The lowest energy per electron in the attractive Hubbard model on a two-dimensional net with hexagons and four sites per cell

Spin-½ electrons move on an infinite two-dimensional lattice with sites A, B, C and D in each cell. Each cell's bonds, with the far end's cell offset in brackets, are of four types:
  α: A–C, C–A(1,0)
  β: B–C, D–A(1,1)
  γ: B–D
  δ: A–C(0,1)
Coordination numbers are 4 for A and C, and 2 for B and D.

  H = −Σ_bonds t T_ij + Σ_sites U d_i,

with T_ij = Σ_σ (c†_iσ c_jσ + h.c.), n_i = n_i↑ + n_i↓ and d_i = n_i↑ n_i↓. Here t = 1 and U = −4. What is the least x = x_c for which H + xN ≥ 0 at every electron number N? Then −x_c is the infimum of the energy per electron.

Bounds are rounded outwards (lower ones down, upper ones up), and Lanczos's values of Δ up. Percentages come from the printed bounds.

A lower bound on x_c. A pair of energy Δ shows that x_c ≥ −Δ/2. At wave vector k the one-electron levels solve ε⁴ − (6 + 2 cos k₁ + 2 cos k₂ + 2 cos(k₁ + k₂))ε² + 4 + 2 cos k₁ − 2 cos(k₁ + 2k₂) = 0. Apply 4 c†_A↑ c†_A↓ + c†_B↑ c†_B↓ + 4 c†_C↑ c†_C↓ + c†_D↑ c†_D↓, summed over the cells R with phase exp(ik·R) at k = (0, 0), to the empty lattice. Lanczos's recursion from this state has the diagonal elements −4, 0, −4/11255, ≈−0.0030106, ≈−0.0067465 and squared couplings 246/17, 22510/2091, ≈15.044, ≈9.9034. Numbers marked ≈ are rounded from exact fractions, which the later steps use. Two vectors give Δ = −2 − √(4 + 246/17) ≤ −6.2977, and further ones −6.7842, −7.0135 and −7.0944.
A larger basis has every configuration, up to translation, that H reaches in a few steps from a pair within one site. With 96 of them, the lowest Δ is about −7.023 at k = (0, 0), −6.737 at (0, π/2), −6.252 at (0, π), −6.584 at (2π/3, −2π/3), −6.053 at (2π/3, 2π/3), −6.273 at (π, 0) and −6.373 at (π, π/2). At k = (0, 0) the proved bounds are:
steps | configurations | x_c is at least
1 | 16 | 3.1489
2 | 44 | 3.3931
3 | 96 | 3.5115
4 | 176 | 3.5510
6 | 408 | 3.5780
8 | 736 | 3.5833
One electron at k = (0, 0) has energy at most −3.4142, so x_c ≥ 3.4142, which is no better.

An upper bound. Spread the terms of one cell of H + xN over equivalent places in a cluster operator h, or in several (I, II, …). The whole is then a positive sum of symmetric copies of these, so if the empty state is lowest in each, it is an exact ground state. The table has the least x for which this was proved, with each type of term's total shared equally and with the shares optimized. In equal sharing, each of several clusters counts once for every symmetric copy that it has per cell. The equivalent sites are A ~ C and B ~ D. Sites are named by position, so B10 is site B of cell (1,0).
row | sites | bonds | equal weights | optimized | excess over 3.5833 | seconds
(a) | B00 D00; B00 C00; A00 C01; A00 C00 | 1γ; 1β; 1δ; 1α | 5.124 | 4.475 | 25% | 0.1
(b) | B00 C00 D00; A00 C00 C01 | 1β 1γ; 1α 1δ | 4.953 | 4.221 | 18% | 0.1
(c) | A00 B00 C00 D00; A00 B00 C00 C01 | 1α 1β 1γ; 1α 1β 1δ | 4.679 | 4.189 | 17% | 0.3
(d) | A00 B00 C00 D00; A00 B01 C01 D01 | 1α 1β 1γ; 1β 1γ 1δ | 4.600 | 4.391 | 23% | 0.2
(e) | A00 B00 C00 D00 C01 | 1α 1β 1γ 1δ | 4.974 | 4.171 | 16% | 0.2
(f) | A00 A01 B01 C01 D01 | 1α 1β 1γ 1δ | 5.075 | 4.162 | 16% | 0.1
(g) | A00 B00 C00 D00 C01 A11 | 2α 2β 1γ 1δ | 4.218 | 4.082 | 14% | 0.2
(h) | A00 A01 B01 C01 D01 A11 | 2α 1β 1γ 1δ | 5.336 | 4.028 | 12% | 0.4
(i) | A00 B00 C00 D00 B01 C01 A11 | 2α 3β 1γ 1δ | 4.286 | 4.060 | 13% | 2
(j) | A00 A01 B01 C01 D01 A11 A12 | 2α 2β 1γ 1δ | 5.431 | 3.997 | 12% | 0.8
(k) | A00 B00 C00 D00 C01 A10 A11 C11 | 4α 2β 1γ 2δ | 4.041 | 3.959 | 10% | 3

Row (a), with sites numbered from 1 as listed, has bonds γ 12 in I, β 12 in II, δ 12 in III and α 12 in IV. At x = 4.48, take
  h on I = −T_12 + 2.006(n_1 + n_2)/2.
  h on II = −2 T_12 + 0.146 d_2 − 8 d_1 + 0.579 n_2 + 6.954 n_1.
  h on III = −T_12 − 2.715(d_1 + d_2)/2 + 2.794(n_1 + n_2)/2.
  h on IV = −2 T_12 − 5.431(d_1 + d_2)/2 + 5.587(n_1 + n_2)/2.
With 1, 2, … electrons the lowest levels are all positive: about 0.003, 0.006, 2.01, 4.01 on I; 0.004, 0.007, 5.19, 7.21 on II; 0.40, 0.003, 1.83, 2.87 on III; 0.79, 0.005, 3.67, 5.74 on IV. So x_c ≤ 4.48. The table's 4.475 has a separate certificate, not shown, with less rounded coefficients.

Row (b) has bonds β 12, γ 13 in I and α 12, δ 13 in II. At x = 4.23, take
  h on I = −2 T_12 − T_13 + 0.168 d_2 − 7.046 d_1 − 0.954 d_3 + 0.625 n_2 + 7.346 n_1 + 1.114 n_3.
  h on II = −2 T_12 − T_13 − 5.903 d_1 − 2.723 d_2 + 0.458 d_3 + 4.824 n_1 + 2.612 n_2 + 0.399 n_3.
The levels are all positive: about 0.004, 0.009, 0.83, 1.23, 7.60, 10.34 on I; 0.08, 0.01, 0.69, 1.51, 5.61, 7.50 on II. So x_c ≤ 4.23. The table's 4.221 has a separate certificate.

Row (g) has bonds α 13 56, β 23 46, γ 24, δ 15. At x = 4.09, take
  h = −2(T_13 + T_56)/2 − 2(T_23 + T_46)/2 − T_24 − T_15 − 6.359(d_1 + d_5)/2 − 1.641(d_3 + d_6)/2 − 8(d_2 + d_4)/2 + 5.507(n_1 + n_5)/2 + 2.673(n_3 + n_6)/2 + 8.18(n_2 + n_4)/2.
The levels are all positive: about 0.29, 0.009, 0.57, 0.68, 2.15, 2.92, 5.47, 6.88, 9.46, 11.10, 14.59, 16.72. So x_c ≤ 4.09. The table's 4.082 has a separate certificate.

Row (h) has bonds α 24 46, β 34, γ 35, δ 14. At x = 4.03, take
  h = −2(T_24 + T_46)/2 − 2 T_34 − T_35 − T_14 − 0.803 d_1 − 1.606(d_2 + d_6)/2 − 5.591 d_4 − 7.548 d_3 − 0.452 d_5 + 0.994 n_1 + 1.989(n_2 + n_6)/2 + 5.077 n_4 + 7.305 n_3 + 0.755 n_5.
The levels are all positive: about 0.25, 0.002, 0.59, 0.78, 1.55, 1.83, 2.66, 2.92, 6.12, 7.60, 13.73, 16.24. So x_c ≤ 4.03. The table's 4.028 has a separate certificate.

Row (k) is best, and equal weights reach only 4.041. Result: 3.5833 ≤ x_c ≤ 3.959. So no larger complex can lie more than 0.3757 per electron below the best of the trial states. The upper bound comes from row (k), by a separate certificate that is not shown.